How the window between the bounds grows with the basis: formyl fluoride with the three bonds at C in one plane

Formyl fluoride (CHFO, SMILES O=CF), with the three bonds at C in one plane. Its nuclei are fixed at these points, in Å:
O 0.009 −0.248 −1.119
C −0.045 0.376 −0.13
F 0.041 −0.193 1.082
H −0.167 1.46 −0.002
We keep 18 electrons in the localized RHF orbitals of each of several basis sets, and freeze 6 core electrons.

In each case H is the Hamiltonian in those orbitals, defined by its integrals rounded to doubles, and E₀ is its lowest singlet energy, in that finite basis and not the continuum. Energies are in millihartree, measured from that case's Hartree–Fock energy as printed. Hartree–Fock means the solution that our iterations reach, which need not be the lowest. Bounds are proved, rounding errors included, and other numbers are only computed. The bounds are rounded outwards, and the windows between them come from the printed numbers, as do percentages. A solve can stop short of its optimum, usually by under 0.1 millihartree, so two solves of the same program can differ slightly.

A lower bound L comes from a semidefinite program that writes H − L as a sum of squares, plus terms that vanish at this electron number and spin. The P, Q and G conditions supply the squares O†O in which O is a sum of terms a_p a_q (P), of terms a†_p a†_q (Q), or of terms a†_p a_q and a constant (G). The T2′ condition supplies (C + u)†(C + u) + (C + v)(C + v)†, whose three-body parts cancel. Here C is a sum of cubic terms a†_p a_q a_r, and u and v are sums of single annihilators. We use the doublet part of T2′, in which C has spin ½ and is a sum of terms E_pq a_r, where E_pq = a†_p↑ a_q↑ + a†_p↓ a_q↓. The dual program minimizes the energy over one- and two-electron density matrices that give the vanishing terms a zero mean and no allowed square a negative one. No real state need have these relaxed density matrices. A square's mean is a quadratic form in its coefficients, so each condition says that this form's matrix has no negative eigenvalue. To write it, we normal-order the terms with respect to Hartree–Fock, and count distinct products of spin-orbital operators as orthonormal.

In the tables of lower bounds, each row adds its own conditions to P, Q and G. Some rows restrict the index triples pqr of C, but not u and v. Occupied means filled in Hartree–Fock, and outer orbitals are the empty ones beyond the valence shells. Before the bound comes the lowest eigenvalue of the added matrix at the relaxed density matrices of P, Q and G, in thousandths. A negative eigenvalue is a violation, and any above −0.05 is shown as 0.

Upper bounds come from selected-CI trial states of up to about 2 million determinants. For each state we try two or more choices of orbitals and starting point, suggested by a rough solve with T2′ in full, and keep the most promising. The number in brackets after each upper bound is the state's second-order perturbation correction, which estimates how far the bound is from the truth, unless the search has missed a lower state. Where a second-order correction has too many terms to sum, we estimate it from a random sample of them. After the rough solve, each solve starts near the trial state's density matrices or from an earlier solution, so a relaxed value that hardly affects the lower bound can stay too close to the trial state's. To gauge the correlation, we look at some of the strongest pair excitations, which move both electrons of a filled orbital i to an empty one a. Each couples to Hartree–Fock by K = (ia|ia) and lies Δ above it, so mixing in that one alone changes the energy by Δ/2 − √(Δ²/4 + K²).

STO-3G has 13 orbitals. They are 9 filled and 4 empty valence, and the Hartree–Fock energy is −209.82654 hartree.
Pair excitations: π(O–C) → π*(O–C) has K = 189 and Δ = 851, which give −40.1; σ(C–F) → σ*(C–F) has K = 184 and Δ = 2277, which give −14.8.
The trial state has 0.197 electrons in the empty orbitals, and gives E₀ ≤ −159.51 (−0.01).
conditions | T2′ triples | lowest eigenvalue | E₀ ≥ | window | electrons in empty orbitals
P, Q and G alone | 0 | – | −188.80 | 29.29 | 0.250
T2′ with q and r occupied | 1053 | −10.5 | −175.64 | 16.13 | 0.241
T2′ with p occupied | 1521 | −13.7 | −169.09 | 9.58 | 0.228
T2′ with q or r occupied | 1989 | −14.0 | −163.16 | 3.65 | 0.211
T2′ in full | 2197 | −19.1 | −160.68 | 1.17 | 0.201

3-21G has 26 orbitals. They are 9 filled, 4 empty valence and 13 outer, and the Hartree–Fock energy is −211.56965 hartree.
Pair excitations: π(O–C) → π*(O–C) has K = 163 and Δ = 895, which give −28.8; σ(C–H) → σ*(C–H) has K = 158 and Δ = 1819, which give −13.6.
The trial state has 0.235 electrons in the empty orbitals, and gives E₀ ≤ −344.29 (−2.6).
conditions | T2′ triples | lowest eigenvalue | E₀ ≥ | window | electrons in empty orbitals
P, Q and G alone | 0 | – | −421.80 | 77.51 | 0.329
T2′ with q and r occupied | 2106 | −14.5 | −393.31 | 49.02 | 0.337
T2′ with p occupied | 6084 | −24.5 | −387.24 | 42.95 | 0.322
T2′ with q or r occupied | 10062 | −20.2 | −358.30 | 14.01 | 0.272
T2′ with at most one outer index | 8788 | −24.5 | −359.41 | 15.12 | 0.268
T2′ in full | 17576 | −28.6 | −348.61 | 4.32 | 0.248

6-31+G has 38 orbitals. They are 9 filled, 4 empty valence and 25 outer, and the Hartree–Fock energy is −212.66064 hartree.
Pair excitations: π(O–C) → π*(O–C) has K = 162 and Δ = 879, which give −28.9; σ(C–H) → σ*(C–H) has K = 157 and Δ = 1820, which give −13.4.
The trial state has 0.262 electrons in the empty orbitals, and gives E₀ ≤ −355.33 (−5.8).
conditions | T2′ triples | lowest eigenvalue | E₀ ≥ | window | electrons in empty orbitals
P, Q and G alone | 0 | – | −445.16 | 89.83 | 0.385
T2′ with q and r occupied | 3078 | −18.2 | −414.42 | 59.09 | 0.395
T2′ with p occupied | 12996 | −28.1 | −404.19 | 48.86 | 0.374
T2′ with q or r occupied | 22914 | −25.0 | −376.05 | 20.72 | 0.319
T2′ with at most one outer index | 14872 | −27.9 | −378.44 | 23.11 | 0.318
T2′ in full | 54872 | −32.7 | −364.49 | 9.16 | 0.289

6-311G has 39 orbitals. They are 9 filled, 4 empty valence and 26 outer, and the Hartree–Fock energy is −212.71504 hartree.
Pair excitations: π(O–C) → π*(O–C) has K = 163 and Δ = 878, which give −29.3; σ(C–H) → σ*(C–H) has K = 158 and Δ = 1806, which give −13.7.
The trial state has 0.258 electrons in the empty orbitals, and gives E₀ ≤ −375.40 (−4.7).
conditions | T2′ triples | lowest eigenvalue | E₀ ≥ | window | electrons in empty orbitals
P, Q and G alone | 0 | – | −472.29 | 96.89 | 0.383
T2′ with q and r occupied | 3159 | −17.8 | −439.82 | 64.42 | 0.393
T2′ with p occupied | 13689 | −28.2 | −430.91 | 55.51 | 0.374
T2′ with q or r occupied | 24219 | −24.4 | −397.93 | 22.53 | 0.315
T2′ with at most one outer index | 15379 | −28.0 | −402.23 | 26.83 | 0.315
T2′ in full | 59319 | −32.7 | −384.96 | 9.56 | 0.284

6-31G* has 41 orbitals. They are 9 filled, 4 empty valence and 28 outer, and the Hartree–Fock energy is −212.74494 hartree.
Pair excitations: π(O–C) → π*(O–C) has K = 150 and Δ = 921, which give −23.8; σ(C–H) → σ*(C–H) has K = 156 and Δ = 1823, which give −13.3.
The trial state has 0.283 electrons in the empty orbitals, and gives E₀ ≤ −475.51 (−12.6).
conditions | T2′ triples | lowest eigenvalue | E₀ ≥ | window | electrons in empty orbitals
P, Q and G alone | 0 | – | −621.19 | 145.68 | 0.443
T2′ with q and r occupied | 3321 | −17.0 | −568.42 | 92.91 | 0.454
T2′ with p occupied | 15129 | −27.4 | −567.50 | 91.99 | 0.449
T2′ with q or r occupied | 26937 | −24.1 | −509.84 | 34.33 | 0.359
T2′ with at most one outer index | 16393 | −25.7 | −519.92 | 44.41 | 0.362
T2′ in full | 68921 | −32.9 | −492.71 | 17.20 | 0.321

Last, some of the windows as shares of the correlation energy, which we estimate as the trial energy plus its second-order correction. The Hartree–Fock solution that we measure it from is the one that our iterations reach, and need not be the lowest.
basis | electrons | orbitals | correlation energy | P, Q and G alone | T2′ with p occupied | T2′ in full
STO-3G | 18 | 13 | −159.52 | 18% | 6.0% | 0.7%
3-21G | 18 | 26 | −346.89 | 22% | 12% | 1.2%
6-31+G | 18 | 38 | −361.13 | 25% | 14% | 2.5%
6-311G | 18 | 39 | −380.10 | 25% | 15% | 2.5%
6-31G* | 18 | 41 | −488.11 | 30% | 19% | 3.5%
By that estimate, most of the narrowest window is due to the lower bound for STO-3G, and to the trial state for 3-21G, 6-31+G and 6-31G*.